Ground-state conditions that use the Hamiltonian: 5 electrons in 6 orbitals of BeF at 1.40 Å

BeF, with its nuclei 1.40 Å apart along z. We keep 5 electrons in 6 localized ROHF/cc-pVDZ orbitals of the doublet, and freeze the other 8. Filled in the mean field: 1 = px(F), 2 = σ(Be–F). Half filled: 3 = sp(Be). Empty: 4 = px(Be), 5 = py(Be), 6 = σ*(Be–F).

H = Σ h_pq E_pq + ½ Σ (pq|rs)(E_pq E_rs − δ_qr E_ps), where E_pq = a_p†a_q + b_p†b_q, and a and b annihilate up and down electrons. Our bounds are for this finite model, defined by these rounded integrals, with h_pq = h_qp, (pq|rs) = (qp|rs) = (rs|pq) and all others zero. All energies are in millihartree.
h11 = −3163, h22 = −4075, h33 = −1368, h44 = −1501, h55 = −1516, h66 = −1670, h14 = 324, h23 = 123, h26 = 428, h36 = −194
(11|11) = 833, (11|22) = 797, (11|33) = 241, (11|44) = 335, (11|55) = 322, (11|66) = 444, (22|22) = 972, (22|33) = 274, (22|44) = 363, (22|55) = 363, (22|66) = 507, (33|33) = 406, (33|44) = 340, (33|55) = 340, (33|66) = 293, (44|44) = 365, (44|55) = 329, (44|66) = 325, (55|55) = 365, (55|66) = 325, (66|66) = 370
(12|12) = 127, (13|13) = 2, (14|14) = 45, (15|15) = 4, (16|16) = 23, (23|23) = 5, (24|24) = 10, (25|25) = 10, (26|26) = 86, (34|34) = 58, (35|35) = 58, (36|36) = 29, (45|45) = 18, (46|46) = 29, (56|56) = 29
(11|14) = −137, (11|23) = −38, (11|26) = −144, (11|36) = 51, (22|14) = −111, (22|23) = −53, (22|26) = −176, (22|36) = 58, (33|14) = 19, (33|23) = 3, (33|26) = 14, (33|36) = −41, (44|14) = 7, (44|26) = 2, (44|36) = 4, (55|14) = 2, (55|26) = 2, (55|36) = 4, (66|14) = −26, (66|23) = −14, (66|26) = −39, (66|36) = 21
(12|13) = −3, (12|16) = −21, (12|24) = −20, (12|34) = 16, (12|46) = 33, (13|16) = 5, (13|24) = 3, (13|34) = 8, (13|46) = 4, (14|23) = 11, (14|26) = 48, (14|36) = −8, (15|45) = 3, (16|24) = 13, (16|34) = 10, (16|46) = 7, (23|26) = 19, (23|36) = −2, (24|34) = 8, (24|46) = 5, (25|35) = 8, (25|56) = 5, (26|36) = −10, (34|46) = 21, (35|56) = 21

We want to raise a lower bound on the energy E of the lowest doublet by using that it is an eigenstate, and not just any state. The variational 2-RDM (two-electron reduced density matrix) lower bound, or bootstrap, is a semidefinite program. Its unknowns are the one- and two-body moments (expectation values), and it minimizes ⟨H⟩ under conditions that the true state meets. The moments that it finds, the minimizer, need not be those of any state. They can be taken real, and averaged over spin rotations and the changes of orbitals' signs that leave H unchanged. For an open shell, averaging over rotations makes the program smaller but the bound weaker. They obey the sum rules ⟨N⟩ = 5, ⟨E_pq N⟩ = 5⟨E_pq⟩ and ⟨S²⟩ = ¾. The usual conditions are ⟨O†O⟩ ≥ 0 for every O that removes two electrons (the P condition), adds two (Q) or moves one (G), and each splits into a singlet and a triplet block by the spin of O. We first tried the removal and attachment conditions below on top of P, Q and G, with thresholds just under the exact ones, but together they closed under 1% of the gap. So, to give them more to do, we start with Q alone. At each step we try further conditions, going on to larger ones, up to a limit, if none gains much. We shortlist them by their results, and from that list keep the cheapest that gains at least half as much as the best.

For orbital 1, say, α1 = a1†a1, β1 = b1†b1, n1 = E11, m1 = 2 − n1, q1 = n1 − 1, S1 is its spin, and s1 and d1 project on single and double occupation. A configuration lists the number of electrons in each orbital. The upper bound comes from a trial state, here the lowest doublet eigenvector, at −10091.275. Its main configurations, with their weights rounded down, are 221000 99.3%, 111101 0.17%, 121100 0.16%, 021200 0.11%, 120101 0.09%, 201002 0.07%. Numbers are computed in floating point unless they are called proved. Proved bounds are rounded outwards. Unproved energies and gains can be off by 1 in their last digit, as we round them so that they add up. Working uses the printed numbers, an expectation value given without working uses the unrounded moments, and a 0 may be a small number rounded.

If O takes the state into sectors whose energies are all at least E + Δ, then ⟨O†[H, O]⟩ ≥ Δ⟨O†O⟩. With O a combination of single annihilators (removal) or creators (attachment), this is a matrix condition on the two-body moments, as in the extended Koopmans theorem.

We need proved thresholds Δ. The trial state proves E ≤ −10091.274, and P, Q and G prove these bounds on the neighbouring sectors, all rounded outwards.
Removing an electron gives a singlet, at least −9748.474, or a triplet, at least −9507.187. So removal energies are at least −9748.474 − (−10091.274) ≥ 342.
Adding an electron gives a singlet, at least −10060.548, or a triplet, at least −9972.805. So attachment energies are at least −10060.548 − (−10091.274) ≥ 30.

Step 1. Q alone gives −11232.540, which leaves a gap of 1141.265. We show a few of the moments, rounded, in units of 10⁻³. We mostly pick ones that differ a lot from the trial state's, or that a test below depends on.
moment | meaning | trial state | minimizer
d5 | py(Be) doubly occupied | 0 | 1082
n5 | electrons in py(Be) | 0 | 1959
n6 | electrons in σ*(Be–F) | 5 | −1800
n4n6 | electrons in px(Be) times electrons in σ*(Be–F) | 3 | 4846
S3·S6 | spin correlation of sp(Be) and σ*(Be–F) | 0 | −2465
S4·S6 | spin correlation of px(Be) and σ*(Be–F) | 0 | 3235
E63 | an electron from sp(Be) to σ*(Be–F) | 6 | 113
Against the trial state, the minimizer changes the terms of H that move no electrons by −402.97. Among the others, it saves most on moving an electron from sp(Be) to σ*(Be–F) (−415.72).

The largest Δ at which each condition holds in the trial state is 344 for removal and 62 for attachment, and in the minimizer 120 and 365. That leaves out the eigenvectors of the right-hand side's matrix with eigenvalues under 0.0001.

At each step we search separately for broken removal and attachment inequalities, and reserve up to two numbered tests for them in this step, and up to one in each later step, even if other kinds of test promise more. To find the other numbered tests, we scan thousands of simple inequalities at the minimizer, and pick a few that it breaks, favouring short ones with a large estimated gain.

(1) This tests the energy of removing an electron from py(Be), with O = b5. We write out the commutator's largest terms, with the moments as plain numbers, and add the others last.
⟨O†[H, O]⟩ = ⟨−155.25 n5n6 − 365 d5 − 75.5 n5 − 160 n4n5 − 155.5 q3n5 − 21 E53E56 − 14.5 E65² + …⟩ = −155.25(−3.6818) − 365(1.0816) − 75.5(1.9592) − 160(−0.5772) − 155.5(0.2814) − 21(−0.8972) − 14.5(1.2573) + 39.39 ≈ 117.49
⟨O†O⟩ = ⟨½ n5⟩ = 0.9796
With Δ = 342, ⟨O†[H, O]⟩ − Δ⟨O†O⟩ = 117.49 − 342(0.9796) ≈ −217.53, which is impossible. The trial state gives 0.08.

(2) X = α4 + α5 − α6 − 1 takes integer values, so X(X − 1) ≥ 0.
⟨½X(X − 1)⟩ = ⟨1 − α4 − α5 + 2 α6 + α4α5 − α4α6 − α5α6⟩ = 1000 − (−124) − 980 + 2(−900) + (−144) − 2290 − (−920) = −3170, which is impossible. The trial state gives 1001.

Erdahl's T2 condition is ⟨O†O + OO†⟩ ≥ 0 for any sum O of products of a creator followed by two annihilators. The three-body terms cancel. Three sets in braces give the orbitals for each of O's three factors. We can ask that a few orbitals have a positive reduced density matrix, with only the electron numbers and spins that the other orbitals can complete. Its higher moments are new unknowns, shared with any other condition on those orbitals.
A condition's cost is its number of Lagrange multipliers: one for an equation or inequality, and r(r + 1)/2 for each spin block with r rows, which makes 2034 for P, Q and G. Its least eigenvalue is that of its matrix at the current minimizer, in the moments' units, with a row for each distinct product of operators. Its gain is the rise in the bound when we add it and solve again. A density matrix has a row for each allowed state. Higher moments are chosen to make the least eigenvalue as large as possible, even where kept conditions share them.
To search for good orbitals for a type of condition, we estimate the gains of many choices, solve with up to three of the most promising, and list the best. Other candidates may just take the orbitals of a numbered test. In all we solve with 12 conditions, and list 10.
condition | cost | least eigenvalue | gain
(1) alone | 1 | – | 36.650
attachment energies ≥ 30 | 21 | – | 0.000
removal energies ≥ 342 | 21 | – | 36.650
T2 on {6}†{4}{3,5,6} | 27 | −8086 | 563.801
(2) for every choice of orbitals | 60 | – | 384.737
density matrix of {4,5,6} | 104 | −487 | 508.602
triplet P | 120 | −1325 | 560.906
singlet P | 231 | −2117 | 895.467
singlet G | 666 | −5846 | 1069.697
triplet G | 666 | −4254 | 1058.411
We keep T2 on {6}†{4}{3,5,6}, and the gap falls to 577.464.

Step 2.
moment | meaning | trial state | minimizer
d4 | px(Be) doubly occupied | 1 | 1172
n4 | electrons in px(Be) | 7 | 1203
q3 | excess electrons in sp(Be) | −1 | −1525
q3n5 | excess electrons in sp(Be) times electrons in py(Be) | 0 | −3742
E63 | an electron from sp(Be) to σ*(Be–F) | 6 | 94

(3) This tests the energy of removing an electron from px(F) and px(Be), with O = b1 + 3 b4.
⟨O†[H, O]⟩ = ⟨−3306 d4 − 966.5 E41q3 + 1465 m1n4 − 1353 n4n6 − 1422 q3n4 − 1440.75 n4n5 − 1002.5 n4 + …⟩ = −3306(1.172) − 966.5(−2.8978) + 1465(1.7293) − 1353(−1.5757) − 1422(−1.0794) − 1440.75(0.8862) − 1002.5(1.2032) + (−1144.26) ≈ 1499.08
⟨O†O⟩ = ⟨1 − ½ m1 + (9/2) n4 + 3 E41⟩ = 7.7706
With Δ = 342, ⟨O†[H, O]⟩ − Δ⟨O†O⟩ = 1499.08 − 342(7.7706) ≈ −1158.47, which is impossible. The trial state gives 291.01. Mixing in 1158.47/1449.48 ≈ 80% of the trial state would repair it, so alone it can close at most that much of the gap.

(4) X = α3 + β5 − β6 takes integer values, so X(X − 1) ≥ 0.
⟨½X(X − 1)⟩ = ⟨β6 + α3β5 − α3β6 − β5β6⟩ = 0 + (−623) − 346 − 401 = −1370, which is impossible. The trial state gives 1.4.

The stability condition is ⟨[O†, [H, O]]⟩ ≥ 0 for every combination O of the E_pq, which keeps N and S and so can't lower the energy.
We solve with 13 conditions, and list 11.
condition | cost | least eigenvalue | gain
(3) alone | 1 | – | 32.817
(4) alone | 1 | – | 105.849
attachment energies ≥ 30 | 21 | – | 0.000
removal energies ≥ 342 | 21 | – | 42.570
T2 on {3,4,6}†{5}{1,3} | 99 | −2541 | 322.355
(4) for every choice of orbitals | 120 | – | 202.560
triplet P | 120 | −723 | 246.328
singlet P | 231 | −1514 | 439.134
stability condition | 666 | – | 0.000
singlet G | 666 | −4008 | 553.714
triplet G | 666 | −1421 | 503.861
We keep T2 on {3,4,6}†{5}{1,3}, and the gap falls to 255.109.

Step 3.
moment | meaning | trial state | minimizer
n5 | electrons in py(Be) | 0 | 526
q3 | excess electrons in sp(Be) | −1 | −306
E43² | a pair from sp(Be) to px(Be) | 0 | −1030
E54² | a pair from px(Be) to py(Be) | 0 | 1483
E64² | a pair from px(Be) to σ*(Be–F) | 1 | −1707

(5) This tests the amplitude for moving a pair from px(Be) to σ*(Be–F) with the P operators u = a3b6, v = a4b4 and w = a6b6.
⟨u†u⟩ = ⟨α3β6⟩ = −47, which is already impossible
⟨v†v⟩ = ⟨α4β4⟩ = 200
⟨w†w⟩ = ⟨α6β6⟩ = 72
⟨u†v⟩ = ⟨a4†b4†b6a3⟩ = −527
⟨u†w⟩ = ⟨a6†a3β6⟩ = 12
⟨v†w⟩ = ⟨a6†b6†b4a4⟩ = −853
For O = u + v + w, ⟨O†O⟩ = −47 + 200 + 72 + 2(−527) + 2(12) + 2(−853) = −2511, which is impossible. The trial state gives 4.7.

(6) An orbital that is empty or doubly occupied acts as a spin ½ (Anderson's pseudospin), which adding a pair flips. W = ¼[(n4 − 1)(n5 − 1) + (E45² + E54²)] is a product of the pseudospins of px(Be) and py(Be). It is ¼ or −¾ if neither is singly occupied, and otherwise 0. So W ≤ ¼(1 − s5).
⟨¼(1 − s5) − W⟩ = ⟨¼ n4 + ½ d5 − ¼ n4n5 − ½ E54²⟩ = ¼(−158) + ½(−66) − ¼(98) − ½(1483) = −838.5, which is impossible. The trial state gives 1.7.

We solve with 12 conditions, and list 10.
condition | cost | least eigenvalue | gain
(5) alone | 1 | – | 32.266
(6) alone | 1 | – | 26.484
attachment energies ≥ 30 | 21 | – | 0.000
removal energies ≥ 342 | 21 | – | 0.748
T2 on {6}†{3,4,6}{3,4,6} | 51 | −1042 | 61.160
(5) for every choice of orbitals | 120 | – | 123.990
triplet P | 120 | −315 | 50.007
singlet P | 231 | −1068 | 192.816
singlet G | 666 | −1415 | 231.533
triplet G | 666 | −1314 | 210.045
The last addition has cut the gain of removal energies ≥ 342 from 42.570 to 0.748. We keep (5) for every choice of orbitals, and the gap falls to 131.119.

Step 4.
moment | meaning | trial state | minimizer
d4 | px(Be) doubly occupied | 1 | 623
m1 | holes in px(F) | 7 | 710
n5 | electrons in py(Be) | 0 | 893
m1q3 | holes in px(F) times excess electrons in sp(Be) | −1 | −1565
E63 | an electron from sp(Be) to σ*(Be–F) | 6 | 274
Against the trial state, the minimizer changes the terms of H that move no electrons by +347.70. Among the others, it saves most on moving an electron from sp(Be) to σ*(Be–F) (−170.10), then an electron from px(F) to px(Be) (−92.53), then an electron from σ(Be–F) to σ*(Be–F) (−63.92).

(7) The spin of px(F) can couple to px(Be) only while that holds one electron, and S1·S4 is −¾ in a singlet and ¼ in a triplet. So S1·S4 ≥ −¾ s4.
⟨¾ s4 + S1·S4⟩ = ¾(−1419) + (−64) ≈ −1128, which is impossible. The trial state gives 1.1.

(8) W = ¼[(n1 − 1)(n3 − 1) + (E13² + E31²)] is a product of the pseudospins of px(F) and sp(Be). It is ¼ or −¾ if neither is singly occupied, and otherwise 0. So W ≤ ¼(1 − s3).
⟨¼(1 − s3) − W⟩ = ⟨¼ − ¼ q3 − ¼ s3 + ¼ m1q3 − ½ E31²⟩ = 250 − ¼(−160) − ¼(1113) + ¼(−1565) − ½(24) = −391.5, which is impossible. The trial state gives 0.3.

We solve with 11 conditions, and list 9.
condition | cost | least eigenvalue | gain
(7) alone | 1 | – | 19.003
(8) alone | 1 | – | 25.696
removal energies ≥ 342 | 21 | – | 13.172
attachment energies ≥ 30 | 21 | – | 0.000
triplet P | 120 | −442 | 68.534
T2 on {3,4}†{1,6}{4,6} | 126 | −1033 | 73.767
singlet P | 231 | −684 | 70.321
singlet G | 666 | −1911 | 125.812
triplet G | 666 | −751 | 107.628
The last addition has raised the gain of removal energies ≥ 342 from 0.748 to 13.172. We keep triplet P, and the gap falls to 62.585.

Step 5.
moment | meaning | trial state | minimizer
d5 | py(Be) doubly occupied | 0 | 90
m1 | holes in px(F) | 7 | 166
S3·S5 | spin correlation of sp(Be) and py(Be) | 0 | 15
E41 | an electron from px(F) to px(Be) | 42 | 225
E63 | an electron from sp(Be) to σ*(Be–F) | 6 | 69

(9) W = S4·S5 − 2 S3·S5 vanishes unless py(Be) has an unpaired electron. If only orbital 4 has one too, W ≥ −¾, and if only 3 has, W ≥ −½. If both have, W is −¼ in the quartet and ¼ ± ½√7 in the doublets. So, rounding down, W ≥ −(9/8) s5.
⟨(9/8) s5 + S4·S5 − 2 S3·S5⟩ = (9/8)(−129) + 11 − 2(15) ≈ −164, which is impossible. The trial state gives 0.

We solve with 10 conditions, and list 8.
condition | cost | least eigenvalue | gain
(9) alone | 1 | – | 4.080
removal energies ≥ 342 | 21 | – | 0.000
attachment energies ≥ 30 | 21 | – | 0.000
T2 on {6}†{4,6}{1,4,6} | 42 | −300 | 16.616
density matrix of {3,4,5} | 104 | −5.9 | 7.869
singlet P | 231 | −335 | 44.975
triplet G | 666 | −230 | 45.175
singlet G | 666 | −413 | 57.787
We keep singlet P, and the gap falls to 17.610.

How much does the threshold matter? The least removal energy, from the sectors' lowest eigenvalues, is 342.8. We impose the removal condition with several thresholds, valid or not.
Δ | bound at the start | with our other additions
292 | −11200.301 | −10108.885
342 | −11195.890 | −10108.885
349 | −11195.356 | −10108.232
374 | −11193.587 | −10051.594
444 | −11184.676 | over 100 above the trial state
From Δ = 374 on, a result lies above the trial state's −10091.275. So a threshold that is only guessed can give a false bound.

T2′ extends T2 by letting each of its two squares add its own single annihilators, on any of the same orbitals, to O.
Our five additions cost 597. Leaving out each addition in turn would lose 0.274, 0.311, 0.000, 43.188 and 44.975. So (5) for every choice of orbitals could now be dropped. For comparison, P, Q and G leave 1.118 alone, or 0.026 with all of T2′.

For the member of the multiplet with Sz = S, which S₊ annihilates, instead of the average over rotations, P, Q and G alone would cost 5772 and leave an energy gap of 0.376.

For the conditions that we kept, the Lagrange multipliers write H as a constant plus terms with nonnegative expectation values (a sum-of-squares certificate, too long to print). Rounding them and the trial state, checking in exact arithmetic and rounding the result outwards proves −10108.885 ≤ E ≤ −10091.274.
Evaluating the certificate in the trial state shows where the remaining gap is, rounded so as to add up: 7.823 in Q, 0.392 in T2 on {6}†{4}{3,5,6}, 0.128 in T2 on {3,4,6}†{5}{1,3}, 4.857 in triplet P and 4.410 in singlet P. The other condition has under 0.001.